Ground state of a quantum graph with one independent loop and five Dirichlet ends

The wires are AB, AC, CD, CF, DE, EG, FH, GH, GI, EO, FO, HO of length 1; AO, DO of length 3. On each, the Hamiltonian is −d²/dx². At an end marked O, ψ = 0. At the vertices A to I, ψ is continuous and its outgoing slopes add up to zero. Bound the lowest level λ₁.

Bounds are rounded outwards (lower ones down, upper ones up), and the tabulated energies are rounded up. Gaps come from the printed bounds.

The total length is 18, and cutting AB or GI would isolate a part from O, so rearrangement onto an interval with one free end gives λ₁ ≥ π²/1296 ≥ 0.00761.

The torsion function w solves −w″ = 1. Its vertex values, named after the vertices, obey Σ(own − neighbour's)/ℓ = Σℓ/2, summed over a vertex's wires, of lengths ℓ:

14A − 6B − 6C = 15
−2A + 2B = 1
−2A + 6C − 2D − 2F = 3
−6C + 14D − 6E = 15
−2D + 6E − 2G = 3
−2C + 6F − 2H = 3
−2E + 6G − 2H − 2I = 3
−2F − 2G + 6H = 3
−2G + 2I = 1

So (A, B, C, D, E, F, G, H, I) = (1923, 2078, 1634, 1503, 1098, 1011, 1326, 934, 1481)/310.

wire | ℓ | w, with x from the first end | maximum | ∫w | ∫w²
AB | 1 | 1923/310 + x − x²/2 | 6.703 at B | 6.537 | 42.75
AC | 1 | 1923/310 − 67x/155 − x²/2 | 6.203 at A | 5.820 | 33.95
CD | 1 | 817/155 + 12x/155 − x²/2 | 5.274 at x = 12/155 | 5.143 | 26.47
CF | 1 | 817/155 − 234x/155 − x²/2 | 5.271 at C | 4.349 | 19.26
DE | 1 | 1503/310 − 25x/31 − x²/2 | 4.848 at D | 4.278 | 18.45
EG | 1 | 549/155 + 383x/310 − x²/2 | 4.277 at G | 3.993 | 15.99
FH | 1 | 1011/310 + 39x/155 − x²/2 | 3.293 at x = 39/155 | 3.220 | 10.38
GH | 1 | 663/155 − 237x/310 − x²/2 | 4.277 at G | 3.728 | 14.04
GI | 1 | 663/155 + x − x²/2 | 4.777 at I | 4.611 | 21.28
AO | 3 | 1923/310 − 88x/155 − x²/2 | 6.203 at A | 11.555 | 54.46
DO | 3 | 1503/310 − 18x/155 − x²/2 | 4.848 at D | 9.523 | 36.44
EO | 1 | 549/155 − 943x/310 − x²/2 | 3.542 at E | 1.854 | 4.49
FO | 1 | 1011/310 − 428x/155 − x²/2 | 3.261 at F | 1.714 | 3.83
HO | 1 | 467/155 − 779x/310 − x²/2 | 3.013 at H | 1.590 | 3.29

For a positive function, the least value of −w″/w is a lower bound (Barta), so λ₁ ≥ 1/max w ≥ 0.1491. As a trial state, w gives λ₁ ≤ ∫w/∫w² ≈ 67.92/305.1, at most 0.2227.

Grounding one more vertex (ψ = 0 there) gives a lowest level of at most λ₂. The new torsion function peaks at 4.066 for A, 4.361 for B, 3.534 for C, 4.688 for D, 5.769 for E, 5.226 for F, 265/44 for G, 5.998 for H and 6.354 for I. With C grounded it has A = 9/4, B = 11/4, D = 357/178, E = 194/89, F = 201/178, G = 270/89, H = 168/89, I = 629/178 and peaks at I, so Barta gives λ₂ ≥ 0.282.

With more digits, the energy of w is 67.916/305.06 ≈ 0.22263, and its variance is 18/305.06 − 0.22263² ≈ 0.00944. Temple's bound is 0.22263 − 0.00944/(0.282 − 0.22263), so λ₁ ≥ 0.0636, no better than Barta's 0.1491. Each further step solves −v″ = w and replaces w by v. The table gives its energy and variance, and Temple's bound both with λ₂ ≥ 0.282 and with λ₂ ≥ 0.434, which an exact count of levels proves.

step | upper | variance | lower, with 0.282 | with 0.434 | smaller gap/upper | time so far
1 | 0.22264 | 0.00944 | 0.0636 | 0.1779 | 20% | <1 ms
2 | 0.2164 | 0.00033 | 0.2113 | 0.2148 | 0.74% | 2 ms
3 | 0.215373 | 6.85×10⁻⁵ | 0.21434 | 0.21505 | 0.15% | 4 ms
4 | 0.215140 | 1.655×10⁻⁵ | 0.214892 | 0.215064 | 0.035% | 5 ms